Band minimum with Rashba spin–orbit coupling, in a centred rectangular lattice with plane group cm

A spin-½ particle in the infinite plane has H = p² + 0.5 p₁σy − 0.5 p₂σx + V, where p₁ and p₂ are the components of −i∇ along ∇x and across it (on the side of ∇y), and

V = 0.4 C₁ + 0.6 C₂ + 0.2 C₃
C₁ = cos x cos y
C₂ = cos x sin y
C₃ = cos 2y

The coordinates are the phases bᵢ·r of the conventional cell's reciprocal basis, so ∇² = ∂x² + 0.75∂y², with energies in units of ħ²b₁²/2m. Reciprocal vectors G = (h, j) have integer entries with h + j even, and |G|² = h² + 0.75j². Bound its least energy E₁ over all Bloch vectors.

Bounds are rounded outwards (lower ones down, upper ones up), and squared distances are rounded up. Percentages come from the printed numbers.

Term by term V ≥ −(0.4×1 + 0.6×1 + 0.2×1) = −1.2, and subdividing the cell proves V ≥ v = −0.857. First bound E₀, the least energy of p² + V, whose eigenfunction is positive and so fully symmetric.

function | t = p² | mean square
f₁ = 1 | 0 | 1
f₂ = cos x cos y | 1.75 | 1/4
f₃ = cos x sin y | 1.75 | 1/4
f₄ = cos 2y | 3 | 1/2
f₅ = sin 2y | 3 | 1/2
f₆ = cos 2x | 4 | 1/2
f₇ = cos 2x cos 2y | 7 | 1/4
f₈ = cos 2x sin 2y | 7 | 1/4
f₉ = cos x sin 3y | 7.75 | 1/4

C₁f₁ = f₂
C₂f₁ = f₃
C₃f₁ = f₄
Vf₁ = 0.4 f₂ + 0.6 f₃ + 0.2 f₄
C₁f₃ = (1/4) f₅ + (1/4) f₈
C₂f₃ = (1/4) f₁ − (1/4) f₄ + (1/4) f₆ − (1/4) f₇
C₃f₃ = −(1/2) f₃ + (1/2) f₉
Vf₃ = 0.15 f₁ − 0.1 f₃ − 0.15 f₄ + 0.1 f₅ + 0.15 f₆ − 0.15 f₇ + 0.1 f₈ + 0.1 f₉

Orthogonal to f₁ and f₃, p² + V ≥ t + v ≥ 1.75 − 0.857 = 0.893. So E = −0.107 is a lower bound if the Schur complement of p² + V − E on f₁ and f₃ is nonnegative. Each other function lowers that by at most the product of its couplings over t + v − E, which leaves [[a, b], [b, c]], with
a = 0.107 − 0.04/1 − 0.02/2.25 ≥ 0.0581
c = 0.43925 − 0.01625/2.25 − 0.01125/3.25 − 0.008125/6.25 − 0.0025/7 ≥ 0.4269
|b| = |0.15 + 0.015/2.25| ≤ 0.1567
As a > 0 and ac ≥ b², E₀ ≥ −0.107. From above, f₁ + u f₃ has energy (0.3 u + 0.4125 u²)/(1 + 0.25 u²), and u = −0.35 gives E₀ ≤ −0.052. More functions give −0.08317 ≤ E₀ ≤ −0.08316.

Without V the least energy is min [p² − 0.5 |p|] = −0.0625, so E₁ ≥ −0.9195. Multiplying the minimizing spinor plane wave by that eigenfunction gives E₁ ≤ E₀ − 0.0625 ≤ −0.1456. Completing squares, H = (p₁ + 0.25σy)² + (p₂ − 0.25σx)² − 0.125 + V. A gauge field, even a matrix one, can't bring the kinetic energy below that of the spinor's modulus, so this diamagnetic inequality gives E₁ ≥ E₀ − 0.125 ≥ −0.2082. Or give a share s of p² to the spin terms and the rest to V, and add the two parts' least energies. These rows include the best of s = 0.1, 0.2, …, 0.9:

s | spin part ≥ | lattice part ≥ | E₁ ≥
0.3 | −0.2084 | −0.1188 | −0.3272
0.5 | −0.1250 | −0.1643 | −0.2893
0.7 | −0.0893 | −0.2557 | −0.3450

V's symmetries, with the spin turned to match, and time reversal leave 1/4 of the zone, a quadrilateral with corners Γ = (0, 0), (0, 1), (7/8, 0) and (1/8, 1). Keep 82 spinor waves, and use H ≥ p² − 0.5 |p| − 0.857 on the rest, with |p| ≥ |G| − max |k|, in a Schur complement at energy 0.8, to get a lower matrix. Cut the domain into cells, and let μ be the lower matrix's least eigenvalue at k, which is at most the lowest band there. For any point c, μ − |k − c|² is concave in k, so its least value at the corners bounds the whole cell. With rounded entries, eight triangles give E₁ ≥ −0.1735:

corners | μ there | c | squared distance to c | least difference
Γ, (0, 1/2), (1/16, 1/2) | −0.0963, −0.1252, −0.1236 | (0.02, 0.29) | 0.0635, 0.0335, 0.0349 | −0.1598
Γ, (7/16, 0), (1/4, 1/4) | −0.0963, −0.1240, −0.1454 | (0.25, 0.09) | 0.0686, 0.0413, 0.0192 | −0.1653
Γ, (1/2, 1/2), (1/16, 1/2) | −0.0963, −0.0058, −0.1236 | (0.15, 0.27) | 0.0772, 0.1622, 0.0474 | −0.1735
(0, 1/2), (0, 1), (1/16, 1/2) | −0.1252, 0.1307, −0.1236 | (0.02, 0.5) | 0.0004, 0.1879, 0.0019 | −0.1256
(1/16, 1/2), (0, 1), (1/8, 1) | −0.1236, 0.1307, 0.0908 | (1/16, 1/2) | 0, 0.1915, 0.1915 | −0.1236
(1/16, 1/2), (1/2, 1/2), (1/8, 1) | −0.1236, −0.0058, 0.0908 | (0.15, 0.5) | 0.0077, 0.1225, 0.1882 | −0.1313
(1/4, 1/4), (7/16, 0), (1/2, 1/2) | −0.1454, −0.1240, −0.0058 | (0.32, 0.16) | 0.0110, 0.0331, 0.1191 | −0.1571
(7/16, 0), (7/8, 0), (1/2, 1/2) | −0.1240, 0.0908, −0.0058 | (0.45, 0.1) | 0.0077, 0.1882, 0.1225 | −0.1317

Ritz's value at about (0, 0.294), found by the bisection below, gives E₁ ≤ −0.152890. The slack is the distance to the best upper bound, as a share of E₀ − E₁ ≈ 0.0697. Now bisect the worst cell repeatedly, each half keeping its parent's bound if that is better. Here the corner values and distances aren't rounded.

method | E₁ ≥ | slack | time
diamagnetic | −0.2082 | 79% | –
sharing, s = 0.5 | −0.2893 | 196% | –
two triangles | −0.2875 | 193% | 16 ms
eight triangles | −0.1714 | 27% | 94 ms
30 triangles | −0.1546 | 2.5% | 0.4 s
120 triangles | −0.152891 | 0.0014% | 1.5 s

So −0.152891 ≤ E₁ ≤ −0.152890. At Γ the band is at least −0.0963, so the minimum isn't there. The spin terms gain between 1.11 and 1.12 times what they do without V. At other couplings:

spin–orbit terms times | E₀ − E₁ | without V | a near-best k
0.5 | [0.0172, 0.0173] | 0.0156 | (0, 0.14)
1 | [0.0697, 0.0698] | 0.0625 | (0, 0.29)
1.5 | [0.1603, 0.1604] | 0.1406 | (0, 0.45)